Anticommutation bounds for Ising bonds with mixed axes in a field on an 11-site fragment of the body-centred cubic lattice

With Pauli matrices X, Y, Z on 11 sites, H is the sum of
−XᵢXⱼ on i–j = 1–3, 1–4, 2–3, 2–4, 3–6, 6–7, 7–9, 7–10, 9–11, 10–11
−ZᵢZⱼ on i–j = 3–5, 5–7, 5–8, 6–8
−Zᵢ on every site
Bound its lowest eigenvalue E₀.

Bounds, including those on the stars' eigenvalues, are rounded outwards (lower ones down, upper ones up). Percentages come from the printed bounds.

The 25 terms alone give E₀ ≥ −25×1 = −25. If strings P anticommute in pairs, (Σ cP)² = Σ c². Split H into such groups, and add up their minima:
  −X₁X₃ − Z₃Z₅ ≥ −√2
  −X₁X₄ − Z₄ ≥ −√2
  −X₂X₃ − Z₃ ≥ −√2
  −X₂X₄ − Z₂ ≥ −√2
  −X₃X₆ − Z₆ ≥ −√2
  −X₆X₇ − Z₆Z₈ ≥ −√2
  −X₇X₉ − Z₇ ≥ −√2
  −X₇X₁₀ − Z₅Z₇ ≥ −√2
  −X₉X₁₁ − Z₁₁ ≥ −√2
  −X₁₀X₁₁ − Z₁₀ ≥ −√2
  the 5 terms left, one by one, ≥ −5
So E₀ ≥ −10×√2 − 5×1 ≥ −19.143.

Halving some terms between two groups does better:
  −0.5X₁X₃ − Z₃Z₅ ≥ −√1.25
  −0.5X₁X₃ − Z₁ ≥ −√1.25
  −X₁X₄ − Z₄ ≥ −√2
  −X₂X₃ − Z₃ ≥ −√2
  −X₂X₄ − Z₂ ≥ −√2
  −X₃X₆ − Z₆Z₈ ≥ −√2
  −X₆X₇ − Z₆ ≥ −√2
  −0.5X₇X₉ − Z₅Z₇ ≥ −√1.25
  −0.5X₇X₉ − Z₉ ≥ −√1.25
  −X₇X₁₀ − Z₇ ≥ −√2
  −X₉X₁₁ − Z₁₁ ≥ −√2
  −X₁₀X₁₁ − Z₁₀ ≥ −√2
  −Z₅Z₈ ≥ −1
  −Z₅ ≥ −1
  −Z₈ ≥ −1
So E₀ ≥ −4×√1.25 − 8×√2 − 3×1 ≥ −18.786.

Or split H into stars, each with the field on a site and half of each of its bonds. Their lowest eigenvalues are at least −1.415 for {1,2,4,9,10,11}, −2.122 for {3,7}, −2.5 for {5}, −1.803 for {6} and −2 for {8}, so E₀ ≥ −19.037.

From above, take a stabilizer state with Z₁ = Z₂ = Z₃ = Z₄ = Z₅ = Z₆ = Z₇ = Z₈ = Z₉ = Z₁₀ = Z₁₁ = +1. Then Z₃Z₅ = Z₃·Z₅ = +1, Z₅Z₇ = Z₅·Z₇ = +1, Z₅Z₈ = Z₅·Z₈ = +1 and Z₆Z₈ = Z₆·Z₈ = +1. The other 10 terms average 0, as each anticommutes with one of these (X₁X₃ with Z₁, X₁X₄ with Z₁, X₂X₃ with Z₂, X₂X₄ with Z₂, X₃X₆ with Z₃, X₆X₇ with Z₆, X₇X₉ with Z₇, X₇X₁₀ with Z₇, …). So E₀ ≤ −15×1 = −15.

A Lanczos vector on 2048 states certifies E₀ ≤ −17.28395. Relative to that upper bound, the groups are 8.7% off, the stars 10% and the stabilizer state 13%. A moment bound minimizes ⟨H⟩ requiring only ⟨O†O⟩ ≥ 0, for O in the span of 1 and:
  the 33 single Paulis (54 moments after symmetry): E₀ ≥ −18.033, 4.3% off
  the 25 terms, knowing only which anticommute (Lovász): E₀ ≥ −18.621, 7.7% off
  the terms, with their true products (88 moments): E₀ ≥ −18.621, 7.7% off
  + all strings on a site or bond (371 moments, 0.2 s): E₀ ≥ −17.304, 0.12% off
  + products of touching terms (500 moments, 0.3 s): E₀ ≥ −17.300, 0.093% off
  + products of any two terms (1691 moments, 14 s): E₀ ≥ −17.2870, 0.018% off

Uncertified means of each type of term:
term | Lovász | last relaxation | a ground state
XX | 0.640 | 0.516 | 0.513
ZZ | 0.826 | 0.861 | 0.862
Z | 0.810 | 0.790 | 0.792